Proving the ground-state spin of a dimer of e_g ions with two electrons as the crystal field varies

The cluster has four orbitals and two electrons, with model parameters in eV:
- ions A and B: orbitals z² and x²−y² at ε = 0; U = 4, J = 0.8
Each atom has Σ εᵢnᵢ + U Σ nᵢ↑nᵢ↓, plus Kanamori's (U − 5J/2)nᵢnⱼ − 2J Sᵢ·Sⱼ + J(c†ᵢ↑c†ᵢ↓cⱼ↓cⱼ↑ + h.c.) for each pair of its orbitals. The hopping −t Σσ (c†ᵢσ cⱼσ + h.c.) has t = 1.4 for A(z²)–B(z²); t = 0.7 for A(x²−y²)–B(x²−y²).

Let H(λ) be this Hamiltonian with λ eV added to the levels of A(z²) and B(z²). E(S) is the finite model's lowest energy with two electrons and total spin S. Which spin is lowest at each point of 0 ≤ λ ≤ 1.5?

Lower bounds are rounded down (after a tiny safety margin that can shift even round values), intervals where the spin is proved are rounded inwards, and those that contain a crossing outwards. Percentages come from the printed intervals.

Values on a grid prove nothing in between, but each E is a minimum of functions linear in λ, and so is concave. It therefore lies above the chord through any two lower bounds, between their points, and below the straight line ⟨H(λ)⟩ of any one trial state, whose slope is that state's occupation of the raised orbitals. The lower bounds below come from verified Cholesky factorizations (the numbers of multiplets are 10 for S = 0 and six for S = 1; 0.09 s in all), and the lines from the lowest state at each point, rounded upwards.

λ | E(0) ≥ | line above E(0) | E(1) ≥ | line above E(1)
0 | −1.4739 | −1.4738 + 1.9698λ | −1.4473 | −1.4472 + 1.0001λ
0.03 | −1.4149 | −1.4738 + 1.9667λ | −1.4173 | −1.4472 + 1.0001λ
0.5 | −0.5687 | −1.1067 + 1.0764λ | −0.9473 | −1.4472 + 1.0001λ
0.98 | −0.4603 | −0.488 + 0.0285λ | −0.4673 | −1.4472 + 1.0001λ
1.5 | −0.4528 | −0.4639 + 0.0075λ | −0.0001 | 0.0001λ

Between λ = 1.5 and 0.98, the chord under E(1) minus the line −0.4639 + 0.0075λ above E(0) goes from 0.45255 to −0.01075, which gives S = 0 from 1.5 down to 0.993. Between λ = 0.98 and 1.5, the chord under E(0) minus the line −1.4472 + 1.0001λ above E(1) goes from 0.006802 to −0.50575, which gives S = 1 from 0.98 up to 0.9869. The points were chosen one at a time, each near the middle of a long stretch that was still open. Using every interval's chords and the lines from its two ends, they decide this much:

point added | proved | share of the range left open
0 and 1.5 | S = 0 on (0, 0.02) and (1.03, 1.5) | 67%
0.5 | S = 0 on (0, 0.027) and (1.019, 1.5); S = 1 on (0.033, 0.928) | 6.5%
0.98 | S = 0 on (0, 0.0273) and (0.9884, 1.5); S = 1 on (0.033, 0.9869) | 0.48%
0.03 | S = 0 on (0, 0.0274) and (0.9884, 1.5); S = 1 on (0.0277, 0.9869) | 0.12%

The singlet and the triplet cross somewhere in 0.0274 ≤ λ ≤ 0.0277. At λ = 0.03 their lines' slopes are 1.9667 and 1.0001, so raising λ favours the triplet. The triplet and the singlet cross somewhere in 0.9869 ≤ λ ≤ 0.9884. At λ = 0.98 their lines' slopes are 1.0001 and 0.0285, so raising λ favours the singlet.